Lower bounds from spin-reflection positivity for a nine-site piece of the square lattice in the Hubbard model

The sites, with one orbital each, lie on a square grid:

 1   2       3
 4   5   6   7   8
             9

The nine nearest-neighbour bonds are 1–2, 4–5–6–7–8, 1–4, 2–5, 3–7 and 7–9. The Hamiltonian is H = −t Σ hᵢⱼ + U Σ nᵢ↑nᵢ↓, where hᵢⱼ = Σσ (c†ᵢσ cⱼσ + h.c.) hops along a bond. Here t = 1 and U = 3, so energies are in units of t.

E(M) is the lowest energy of this finite lattice model with nine electrons and Sᶻ = M, that is, with total spin at least M. We certify these energies and the spin gap.

Bounds are rounded outwards (lower ones down, upper ones up), unless marked ≈. Differences and percentages come from the printed numbers, and errors marked < are rounded up.

Sites 2, 3, 4, 6, 8 and 9 form one sublattice, against three in the other, and we start from half the difference, M = 3/2. Exchange particles and holes for the down spins, with a sign on one sublattice. A state becomes an 84×84 matrix W, indexed by the occupations a of six up electrons and b of six down holes. H acts as L(W) = TW + WT + D∘W, where T is the spinless hopping, ∘ multiplies entries, and D(a, b) = 18 − 3a·b. The cross term is minus a Gram matrix.

Replacing a Hermitian W by |W| can't raise that term and changes no other, so some lowest state has W₀ ⪰ 0 (Lieb). If W ≻ 0 and L(W) ⪰ eW, then E(3/2) tr(W₀W) = tr(W₀L(W)) ≥ e tr(W₀W). This matrix form of Barta's bound needs only 84×84 factorizations for 7,056 amplitudes. The one-electron levels are ±2.268, ±1.877, ±0.575 and 0 (three times). W = 1 has L(W) = 2T, so the lowest six give e ≈ 2×(−4.720) = −9.440. The best determinant found gives −4.89737 and a converged Lanczos vector −5.38270. Errors below are measured from the latter, as shares of the correlation energy between the two, 0.48533.

The matrix exp(−βT) is a projected spin-density-wave state, and multiplying its entries by exp(−gD), a Gutzwiller factor, keeps it positive. With tr W² = 1 and δ = 10⁻⁷ added to the diagonal, the largest e and the Rayleigh quotient bracket E(3/2) (a dash is below −100):

β | g = 0 | g = 0.05 | g = 0.1 | g = 0.2 | g = 0.3
0.3 | [−6.7, −3.7] | [−7.0, −3.4] | [−7.2, −3.1] | [−7.7, −2.5] | [−8.0, −1.9]
0.5 | [−9.4, −4.59] | [−6.16, −4.45] | [−6.36, −4.2] | [−6.9, −3.6] | [−7.4, −2.9]
0.7 | [−33, −4.79] | [−10.2, −4.85] | [−5.98, −4.77] | [−6.4, −4.3] | [−7.0, −3.6]
1.5 | [–, −4.47] | [−32, −4.85] | [−11.7, −5.08] | [−6.06, −5.12] | [−6.35, −4.68]
3 | [–, −4.1] | [−43, −4.66] | [−19, −4.99] | [−10.8, −5.21] | [−8.9, −4.90]
10 | [–, −4.0] | [−73, −4.55] | [−46, −4.90] | [−26, −5.16] | [−21, −4.90]

The best lower bound here, at β = 0.7 and g = 0.1, errs by 123%, and the best upper bound, at β = 3 and g = 0.2, by 36%. The latter state's own lower bound is worse than that of W = 1. Lanczos vectors grown from W = 1 needn't be positive, so δ is tuned for their lower bounds.

steps | least eigenvalue of W | δ | E(3/2) ≥ | error | E(3/2) ≤ | error
4 | −0.02 | 0.1 | −6.34 | 197% | −4.742 | 132%
8 | −0.02 | 0.1 | −6.17 | 162% | −5.245 | 28%
12 | −0.001 | 0.01 | −6.31 | 191% | −5.3768 | 1.2%
16 | −0.001 | 0.003 | −5.76 | 78% | −5.38225 | 0.093%
24 | 6×10⁻⁶ | 10⁻⁴ | −5.3909 | 1.7% | −5.38270 | <0.003%

After 61 Lanczos steps, W's eigenvalues begin 0.886, 0.257, 0.215, 0.146 and 0.125. With δ = 10⁻⁷ it proves −5.38272 ≤ E(3/2) ≤ −5.38270, in 0.04 s. Other sectors go the same way.

M | size of W | free electrons | E(M) ≥ | E(M) ≤ | E(M) − E(M − 1)
1/2 | 126 | −9.440 | −5.3828 | −5.3827 | –
3/2 | 84 | −9.440 | −5.3828 | −5.3827 | [−0.0001, 0.0001]
5/2 | 36 | −8.290 | −4.7696 | −4.7695 | [0.6131, 0.6133]
7/2 | 9 | −4.536 | −2.5177 | −2.5176 | [2.2518, 2.2520]
9/2 | 1 | 0.000 | 0.0000 | 0.0000 | [2.5176, 2.5177]

So E(3/2) belongs to a quartet, no state lies more than 0.0001 below it, and the lowest state of higher spin is 0.6131 to 0.6133 above it, against 1.150 for free electrons.